Lower bounds from smaller clusters, for α K⁺ π⁻ μ⁻

Four point charges move in continuous three-dimensional space, with H = Σ pᵢ²/2mᵢ + Σᵢ<ⱼ qᵢqⱼ/rᵢⱼ and ħ = 1. Particles 1 to 4 are α, K⁺, π⁻, μ⁻, with charges +2, +1, −1, −1 and masses 35.28, 4.672, 1.321, 1 in muon masses, so that energies are in muonic hartree. Only Coulomb forces act, and nothing decays. E is the bottom of the spectrum, at zero total momentum. Labels such as 13 name groups of particles. Bound E by splitting H.

Bounds are rounded outwards (lower ones down, upper ones up), with each ν in the sums over pairs rounded down. Gaps, and percentages of them, come from the printed numbers.

If H is split into pieces, E is at least the sum of their ground energies. An attraction −g/r with kinetic energy νk²/2, where the momentum k is conjugate to the separation, has the ground energy −g²/(2ν). An isolated pair has ν = 1/mᵢ + 1/mⱼ:
attracting pairs | g | ν | energy alone
13 | 2 | 1/35.28 + 1/1.321 | −2.547
14 | 2 | 1/35.28 + 1 | −1.945
23 | 1 | 1/4.672 + 1/1.321 | −0.5149
24 | 1 | 1/4.672 + 1 | −0.4118

Drop the repulsions (12, 34) and divide each particle's kinetic energy equally among its attractions. Rounded down, the pairs get ν₁₃ = 0.3926; ν₁₄ = 0.5141; ν₂₃ = 0.4855; ν₂₄ = 0.6070, so E ≥ −½[4/0.3926 + 4/0.5141 + 1/0.4855 + 1/0.6070] ≥ −10.839. Better, particle 1 gives 0.98 to 13 and 0.02 to 14; 2 gives all to 23; 3 gives 0.84 to 13 and 0.16 to 23; 4 gives 0.67 to 14 and 0.33 to 24. Then ν₁₃ = 0.6636; ν₁₄ = 0.6705; ν₂₃ = 0.3351; ν₂₄ = 0.33, and E ≥ −½[4/0.6636 + 4/0.6705 + 1/0.3351 + 1/0.33] ≥ −9.004.

At zero total momentum p₁ can be eliminated, and any combination Σcₙpₙ with cⱼ − cᵢ = 1 (and c₁ = 0) is conjugate to the separation of i and j. A semidefinite program picks
k₁₃ = 0.18p₂ + p₃ + 0.05p₄, ν₁₃ = 0.677
k₁₄ = 0.14p₂ + 0.04p₃ + p₄, ν₁₄ = 0.836
k₂₃ = −0.52p₂ + 0.48p₃ − 0.09p₄, ν₂₃ = 0.444
k₂₄ = −0.4p₂ − 0.06p₃ + 0.6p₄, ν₂₄ = 0.499
To three decimals, Σνk² is 0.238p₂² + 0.782p₃² + 1.021p₄² + 0.055p₂·p₃ + 0.048p₂·p₄ + 0.06p₃·p₄, and twice the kinetic energy is 0.242p₂² + 0.785p₃² + 1.028p₄² + 0.057p₂·p₃ + 0.057p₂·p₄ + 0.057p₃·p₄. Unrounded, the latter minus the former is positive semidefinite. So E ≥ −½[4/0.677 + 4/0.836 + 1/0.444 + 1/0.499] ≥ −7.475.

A triple can also keep part of a repulsion. Each takes a positive part of the kinetic form, which fixes its three ν (rounded here, with their shares of the isolated values; the rest of each is spent in triples that lack that pair). Its energy is at least inf (hφ)/φ for its Hamiltonian h and any φ > 0 (Barta). Here log φ is a polynomial of 255 terms in compactified distances, and Bernstein expansions verify the infimum. With optimized shares:
134: potential −1.14/r₁₃ − 1.22/r₁₄ + 1/r₃₄, with ν₁₃ = 0.4181 (53%), ν₁₄ = 0.5277 (51%), ν₃₄ = 0.7971 (45%). Its pair 13 alone would have −1.554, and the triple is above −1.7288.
123: potential −0.86/r₁₃ − 1/r₂₃ + 1.04/r₁₂, with ν₁₃ = 0.3666 (47%), ν₂₃ = 0.6058 (62%), ν₁₂ = 0.0566 (23%). Its pair 13 alone would have −1.009, and the triple is above −1.0137.
124: potential −0.78/r₁₄ − 1/r₂₄ + 0.96/r₁₂, with ν₁₄ = 0.4981 (48%), ν₂₄ = 0.8986 (74%), ν₁₂ = 0.1173 (48%). Its pair 14 alone would have −0.6107, and the triple is above −0.6448.
No attraction goes to 234. So E ≥ −1.7288 − 1.0137 − 0.6448 ≥ −3.388.

From above, 200 correlated Gaussians give E ≤ −3.291, in ball arithmetic. Relative to that energy:
pieces | E ≥ | gap | seconds
pairs, equal shares | −10.839 | 229% | –
pairs, tuned shares | −9.004 | 174% | –
pairs, mixed momenta | −7.475 | 127% | 0.06
triples | −3.388 | 2.9% | 72
Thus −3.388 ≤ E ≤ −3.291, from the row for triples. Triples close 98% of the gap that pairs leave.

The rest is uncertified. The triples' own trial energies add up to −3.370, so up to about 19% of their gap comes from bounding them, and the rest from the splitting. With the repulsions dropped, the best triples would give about −7.17. In the Gaussian state the repulsion is 0.0328 (12) and 1.02 (34), or 25% of the pairs' gap of 4.184. Each triple's mean in that state exceeds its bound. The last column is the loss, relative to |E|, of the best splitting without that triple and its copies.
triple | mean | excess, over all copies | loss without it
134 | −1.6955 | 0.0333 | 34%
123 | −0.9988 | 0.0149 | 34%
124 | −0.5974 | 0.0474 | 27%

The relaxations' optimal ⟨1/r⟩, beside the Gaussian state's:
pairs | coupling | pairs' optimum | triples' optimum | Gaussians
12 | +2 | dropped | 0.46 | 0.0164
13 | −2 | 2.95 | 2.3 | 2.31
14 | −2 | 2.39 | 1.4 | 1.49
23 | −1 | 2.25 | 0.56 | 0.0164
24 | −1 | 2.00 | 0.61 | 0.0165
34 | +1 | dropped | 0.87 | 1.02